Weighted clusters for the spin-1 bilinear-biquadratic model on the doubled simple cubic lattice, J = (−1, −1), b = 2

Spins 1 sit on the infinite doubled simple cubic lattice (two copies, or layers, joined site by site). Its 3D cell has two sites (A1, A2), and A1(1,0,0) is A1 shifted by (1,0,0) cells. Each cell's seven bonds form two symmetry classes:
class 1, J₁ = −1: A1–A1(1,0,0), A1–A1(0,1,0), A1–A1(0,0,1), A2–A2(1,0,0), A2–A2(0,1,0), A2–A2(0,0,1) (in a layer, making separate nets)
class 2, J₂ = −1: A1–A2 (rungs, making dimers)
H = Σ J [Sᵢ·Sⱼ + b (Sᵢ·Sⱼ)²] counts each bond once, with b = 2 and ħ = 1. Bound the ground-state energy per site, e.

Bounds are rounded outwards (lower ones down, upper ones up), and a tiny safety margin can shift even round values. Gaps and percentages come from the printed numbers.

Let c₁, c₂ be the means of ⟨S·S⟩ over each class and q₁, q₂ those of ⟨(S·S)²⟩ over each class. Then e = −3c₁ − 0.5 c₂ − 6q₁ − q₂. One bond has S·S = −2, −1, 1 at total spin 0, 1, 2, with levels −6, −1, −3. Term by term, e ≥ −(7/2) × 6 = −21.0000.

Any state bounds e from above. These repeat a unit along the given cell vectors, perhaps with commuting or disjoint gates on top, so that interval arithmetic can evaluate them on the infinite lattice.
optimized unit | repeated by | e ≤
two unentangled spins | (1,0,0) (0,1,0) (0,0,1) | −14 + 10⁻⁶
one 8-site cluster | (1,1,1) (1,1,−1) (1,−1,1) | −14.1330
one 8-site cluster joined by two 3-site and one 2-site gate | (1,0,0) (0,2,0) (0,1,−2) | −14.1791

For Anderson's cluster bound, spread one cell's total couplings, −6 for c₁, −1 for c₂, −12 for q₁ and −2 for q₂, over the matching terms in a cluster, to make an operator W. Averaged over its symmetry copies, ⟨W⟩ = 2e in the ground state, so e ≥ λ/2 for its lowest eigenvalue λ. The weights can be tuned, and other terms added with weights that cancel over equivalent places, since neither changes that average. These are six of 26 clusters tried with tuned weights, each the best trade-off of bound and simplicity in its size range, except V, picked as a weaker contrast:
I, A1 with three of its seven neighbours: A1, A1(−1,0,0), A1(1,0,0), A2
II, a class-1 square with one of its 20 neighbours: A1, A1(1,0,0), A1(1,1,0), A1(0,1,0), A2(0,1,0)
III, A1 with six of its seven neighbours: A1, A1(−1,0,0), A2, A1(0,1,0), A1(0,−1,0), A1(0,0,1), A1(0,0,−1)
IV, A1 with its seven neighbours: A1, A2, A1(1,0,0), A1(−1,0,0), A1(0,1,0), A1(0,−1,0), A1(0,0,1), A1(0,0,−1)
V, a class-1 square with four of its 20 neighbours: A1, A1(1,0,0), A1(1,1,0), A1(0,1,0), A2, A2(1,0,0), A2(0,1,0), A2(1,1,0)
VI, A1 with its seven neighbours and two further sites: A1, A1(−1,0,0), A1(1,0,0), A2, A1(0,1,0), A1(0,−1,0), A1(0,0,1), A1(0,0,−1), A2(1,0,0), A2(−1,0,0)

The table has certified lower bounds on e, with the number of free weights in brackets. The gap is from a row's best bound to the best trial state's energy, relative to 4.8458, that state's depth below the infinite-temperature energy −28/3.
cluster | sites | bonds by class | equal weights | tuned weights | added pair terms | added four-site terms | gap | seconds
I | 4 | 2+1 | −16.5826 | none free | none free | none free | 50% | <0.1
II | 5 | 4+1 | −16.1720 | −16.1172 (2) | −16.1103 (4) | none free | 40% | 0.1
III | 7 | 5+1 | −15.0920 | −15.0920 (2) | −15.0920 (6) | −15.0920 (15) | 19% | 0.1
IV | 8 | 6+1 | −15.0001 | none free | none free | none free | 17% | <0.1
V | 8 | 8+4 | −16.0416 | none free | none free | none free | 38% | <0.1
VI | 10 | 8+3 | −15.2614 | −14.9076 (6) | −14.8030 (16) | not run | 13% | 6
On VI, tuned weights close 33% of the gap from −15.2614 and added pair terms 9.7%. The 7 sites of III beat the 8 of V by 0.9496.

Number the sites of IV from 1 to 8. Equal weights put −1 for c₁ on 1–3, 1–4, 1–5, 1–6, 1–7, 1–8; −1 for c₂ on 1–2; −2 for q₁ on 1–3, 1–4, 1–5, 1–6, 1–7, 1–8; −2 for q₂ on 1–2. For total Sᶻ = 0, 1, 2, 3, 4, W's lowest levels are −30.0000, −29.6394, −29.6394, −28.7284, −28.7284, and no other sector goes below the least of them. Interval Cholesky factorization proves W ≥ −30.0001, so e ≥ −15.0001.

The best lower bound is the table's entry for VI with added pair terms, whose certificate isn't printed. So −14.8030 ≤ e ≤ −14.1791, which is 0.1791 to 0.8030 below the unentangled state's −14.
uncertified mean | optimum of cluster VI | best trial state | difference × coefficient in e
c₁ | −0.2501 | −0.0882 | −0.4857
c₂ | −0.2186 | −0.1784 | −0.0201
q₁ | 2.2486 | 2.0622 | 1.1184
q₂ | 2.1712 | 2.1599 | 0.0113
The last column adds up to 0.6239, which is cluster VI's gap.

Reusing cluster IV, without added terms, at other values of b gives these bounds, beside its uncertified means:
b | e ≥ | c₁ | c₂ | q₁ | q₂
0.5 | −5.2501 | 1.00 | 1.00 | 1.00 | 1.00
1 | −7.0001 | 0.32 | 0.32 | 1.68 | 1.68
1.5 | −11.0001 | −0.29 | −0.29 | 2.29 | 2.29
2.5 | −19.0001 | −0.29 | −0.29 | 2.29 | 2.29
3 | −23.0001 | −0.29 | −0.29 | 2.29 | 2.29
4 | −31.0001 | −0.29 | −0.29 | 2.29 | 2.29
Used as a trial state at another b, the original ground state has energy e + (−3q₁ − 0.5 q₂)(b − 2), which can't be below that row's bound. Since e ≤ −14.1791, b = 4 gives 3q₁ + 0.5 q₂ ≤ (−31.0001 + 14.1791)/(−2) ≤ 8.411 and b = 1 gives 3q₁ + 0.5 q₂ ≥ (−7.0001 + 14.1791)/1 ≥ 7.179.